41 + 5 unequal charges on the sphere S⁵ with the logarithmic repulsion −ln r

46 classical particles lie on the unit sphere in ℝ⁶: 41 of kind A with charge q = 1 and 5 of kind B with charge q = 6. A pair at chord distance r has the energy qq′ times −ln r. Enclose the lowest total energy E₀.

Bounds are rounded outwards (lower ones down, upper ones up). Unless stated otherwise, gaps come from the printed bounds, and shares of the gap are rounded so that they add up.

With t = x·y = 1 − r²/2, two unit charges have f(t) = −½ ln(2 − 2t). The zonal polynomials of S⁵ are P₁ = t, P₂ = (6t² − 1)/5, P₃ = (8t³ − 3t)/5, P₄ = (80t⁴ − 48t² + 3)/35, … By the addition theorem, Σ_ij z_i z_j P_k(t_ij) ≥ 0 for any weights z.

First take z = q. Then any h = Σ c_k P_k ≤ f with c₁, c₂, … ≥ 0 gives E₀ ≥ [5041c₀ − 221h(1)]/2, as Σq = 71 and Σq² = 221. That is the Delsarte–Yudin problem for M = 5041/221 ≈ 22.81 equal particles. If their low multipoles vanished, a particle's partners would have Σ t^j = M⟨t^j⟩ − 1, with the uniform average ⟨t^j⟩, that is −1, 2.8017, −1, 0.4256, … The best h of degree m touches f at the nodes t of their Gauss or Radau rule, with weights w, and proves 110.5 Σ w f. The table uses the unrounded t and w.
m | t (w) | f(t) | lower bound
1 | −0.046 (21.81) | −0.3690 | −889.3
2 | −1 (2.66), 0.087 (19.15) | −0.6931, −0.3013 | −841.3
3 | −0.531 (7.62), 0.215 (14.19) | −0.5595, −0.2258 | −825.2

A single h touches f at the same t for all pairs, whatever their charges. Instead give pairs of the kinds a and b their own h_ab = c_ab + Σ G_k[a, b] P_k ≤ f. If the matrices G_k are positive semidefinite, each multipole term T_k = ½ Σ_ij q_i q_j G_k[a_i, a_j] P_k(t_ij) is nonnegative, and E is a constant plus Σ_pairs qq′(f − h_ab) + Σ T_k. A certificate of degree 4, checked in interval arithmetic, is
h_AA = −0.29726 + 0.58 P₁ + 0.2786 P₂ + 0.1472 P₃ + 0.0527 P₄
h_AB = −0.30539 + 0.5427 P₁ + 0.2084 P₂ + 0.0614 P₃ − 0.0018 P₄
h_BB = −0.31567 + 0.5079 P₁ + 0.1559 P₂ + 0.0257 P₃ + 0.0001 P₄
The G_k pass an exact positivity test, with determinants 5.9×10⁻⁵, 3.2×10⁻⁶, 1.3×10⁻⁵, 2.0×10⁻⁶. The constant is qq′c_ab for each pair, less ½q² Σ_k G_k[a, a] for each particle:
E₀ ≥ 820 × (−0.29726) + 1230 × (−0.30539) + 360 × (−0.31567) − 20.5 × 1.0585 − 90 × 0.6896 = −816.78735.

Semidefinite programs give the best certificates. The middle columns are the dual optimum's nearest shell with at least 0.05 partners, as t (partners), and are uncertified.
degree | A around A | A around B | B around B | lower bound | seconds
1 | 0.016 (40) | −0.059 (41) | −0.141 (4) | −887.7 | 0.06
2 | 0.191 (34.85) | 0.059 (35.28) | −0.089 (4) | −838.7 | 0.1
4 | 0.472 (17.46) | 0.15 (29.25) | −0.075 (3.75) | −816.74 | 0.2
5 | 0.506 (14.85) | 0.175 (25.46) | −0.05 (4) | −815.488 | 0.2
6 | 0.506 (14.85) | 0.175 (25.46) | −0.05 (4) | −815.488 | 0.2
10 | 0.506 (14.85) | 0.175 (25.46) | −0.05 (4) | −815.488 | 0.4
18 | 0.506 (14.85) | 0.175 (25.46) | −0.05 (4) | −815.488 | 0.6

The best of 586 numerical descents has its nearest pairs in these ranges (up to four in a row).
pairs | t (partners) | energy of all such pairs
A around A | 0.61 to 0.42 (13.17), 0.27 (0.98), 0.1 to −0.07 (11.71), −0.16 to −0.28 (7.8) | −223.424
A around B | 0.27 to 0.12 (25), −0.22 (1), −0.45 to −0.48 (6), −0.6 to −0.62 (8) | −458.005
B around B | −0.05 (4) | −133.557
So −815.488 ≤ E₀ ≤ −814.986. Relative to the correlation energy (the 112.1 saved over random positions), the gap is 9.1% with a single h of degree 3, and with matrices 65% at degree 1, 21% at 2, 1.6% at 4, 0.45% at 5, 0.45% at 6, 0.45% at 10 and 0.45% at 18.

From unrounded values, the last gap comes from f − h on AA pairs (28%), T₅ (27%), f − h on AB pairs (25%), T₄ (10%) and other terms, each no larger (10% in all). In the degree-18 certificate, the top eigenvectors of G₁, G₂, …, times the charges, weight a B 5.58, 4.32, 2.16, −0.29, −1.64 times as much as an A, against the charge ratio 6.